Certified bond orders and spin densities of the anion of p-phenylenediamine in the Hubbard model

The neutral parent is C₆H₈N₂, with the SMILES Nc1ccc(N)cc1. Its eight heavy atoms, numbered in that order, have one π orbital each, and the eight bonds are 1–2–3–4–5–6, 7–8, 2–8 and 5–7. The Hamiltonian is H = −t Σ hᵢⱼ + Σ εᵢnᵢ + U Σ nᵢ↑nᵢ↓, where hᵢⱼ = Σσ (c†ᵢσ cⱼσ + h.c.) hops along a bond. Here t = 1 and U = 2, so energies are in units of t. The site energy εᵢ is −2.5 on nitrogens 1 and 6, and 0 elsewhere.

Consider the lowest state of this finite lattice model with 11 π electrons and total spin S = Sᶻ = 1/2, or the equal mixture if there are several. We bound its expectation values of 11 local operators X, such as h₂₃, Sᶻ₃, n₂↑n₂↓ and S₂·S₃. A bond's order is ⟨hᵢⱼ⟩/2.

Bounds are rounded outwards (lower ones down, upper ones up). Ratios and percentages come from the printed numbers.

The Hückel levels are −3, −2.916, −1.686, −1, −0.661, 1, 1.186 and 2.076, so 11 free electrons leave an open shell, with one in the orbital at 1. Atom by atom, the frontier orbital is (0, 0, 0.50, −0.50, 0, 0, 0.50, −0.50) at 1. A Lanczos vector of spin 1/2 over 1568 determinants shows that the lowest doublet has ⟨H⟩ ≤ −9.9542, against −9.6707 for the best determinant found, a correlation energy of 0.2835. So that doublet's ⟨X⟩ lies between the least and greatest values over all moments that obey its ceiling on ⟨H⟩, make ⟨A†B⟩ a positive semidefinite matrix, and have ⟨A†Z⟩ = 0 for Z = Σnᵢ − 11 and the total Sᶻ − 1/2 and S⁺. They are also invariant under the four permutations of the atoms that preserve H. A and B run over 1, cᵢσ, nᵢ, nᵢ↑nᵢ↓, cᵢ↑cᵢ↓ and the spins Sᵢ and the families below, together with adjoints, spin-rotated images and i ↔ j.

level | added | moments | ⟨H⟩ ≥ | room under the ceiling | room/correlation energy | seconds for all X
1 | nᵢ↓cᵢ↑ on the 8 atoms | 193 | −10.3108 | 0.3566 | 126% | 1.7
2 | Sᶻᵢcⱼ↑ + S⁻ᵢcⱼ↓ on the 8 bonds; Sᶻᵢcₖ↑ + S⁻ᵢcₖ↓ on the 10 pairs i, k two bonds apart | 725 | −10.0576 | 0.1034 | 36% | 24
3 | c†ᵢσ cⱼσ′ and cᵢσ cⱼσ′ on the 8 bonds; c†ⱼ↓cᵢ↑cᵢ↓ on the 8 bonds; nᵢcⱼ↑ on the 8 bonds | 1666 | −9.9938 | 0.0396 | 14% | 120
4 | stationarity conditions, ⟨[H, A†B]⟩ = 0, true of any eigenstate, for A and B of the form cᵢ↑ or nᵢ↓cᵢ↑ | 1666 | −9.9915 | 0.0373 | 13% | 120

Each end of each interval on ⟨X⟩ has its own verified certificate.

X | free electrons | level 1 | level 2 | level 3 | level 4 | symmetry-averaged trial state
h₁₂ | 0.521 | [0.09, 0.93] | [0.29, 0.77] | [0.405, 0.696] | [0.484, 0.578] | 0.569
h₂₃ | 1.283 | [0.76, 1.34] | [0.94, 1.29] | [1.043, 1.263] | [1.068, 1.227] | 1.214
h₃₄ | 0.842 | [0.55, 1.54] | [0.67, 1.32] | [0.733, 1.123] | [0.795, 1.095] | 0.820
h₂₃ − h₁₂ | 0.762 | [0.01, 1.11] | [0.32, 0.90] | [0.442, 0.802] | [0.575, 0.665] | 0.645
Sᶻ₁ | 0.000 | [−0.072, 0.085] | [−0.039, 0.041] | [−0.0192, 0.0203] | [−0.0067, 0.0072] | −0.0040
Sᶻ₂ | 0.000 | [−0.17, 0.29] | [−0.12, 0.19] | [−0.069, 0.099] | [−0.042, 0.081] | −0.032
Sᶻ₃ | 0.125 | [−0.03, 0.22] | [0.026, 0.184] | [0.071, 0.163] | [0.081, 0.149] | 0.143
n₁↑n₁↓ | 0.935 | [0.75, 1.00] | [0.838, 0.975] | [0.8669, 0.9537] | [0.9079, 0.9297] | 0.9128
n₂↑n₂↓ | 0.235 | [0.06, 0.44] | [0.144, 0.345] | [0.171, 0.295] | [0.210, 0.268] | 0.222
S₁·S₂ | −0.025 | [−0.31, 0.31] | [−0.070, 0.003] | [−0.0495, −0.0086] | [−0.0339, −0.0164] | −0.0293
S₂·S₃ | −0.154 | [−0.51, 0.51] | [−0.268, −0.104] | [−0.246, −0.158] | [−0.227, −0.166] | −0.210

Level 1 proves that bond 2–3 has a higher order than 1–2. Level 3 proves that the interaction lowers ⟨S₂·S₃⟩. No level proves that the interaction lowers ⟨n₂↑n₂↓⟩ or that the spin density on atom 2 is negative, as in the trial state. Subtracting level 4's intervals of h₂₃ and h₁₂ would give [0.490, 0.743], 2.81 times as wide as bounding the difference itself. Stationarity narrows the intervals by 23% for h₃₄ up to 75% for h₂₃ − h₁₂.

A worse trial state raises the ceiling. At level 3 the interval for h₁₂ then grows like this:

ceiling raised by | room | interval | width/√room
0 | 0.0396 | [0.405, 0.696] | 1.5
0.04 | 0.0796 | [0.342, 0.753] | 1.5
0.1 | 0.1396 | [0.273, 0.816] | 1.5
0.6 | 0.6396 | [−0.045, 1.092] | 1.4

From the first row to the third, the width goes as the room to the power 0.50, near the ½ expected if the least energy at fixed ⟨X⟩ is quadratic in ⟨X⟩.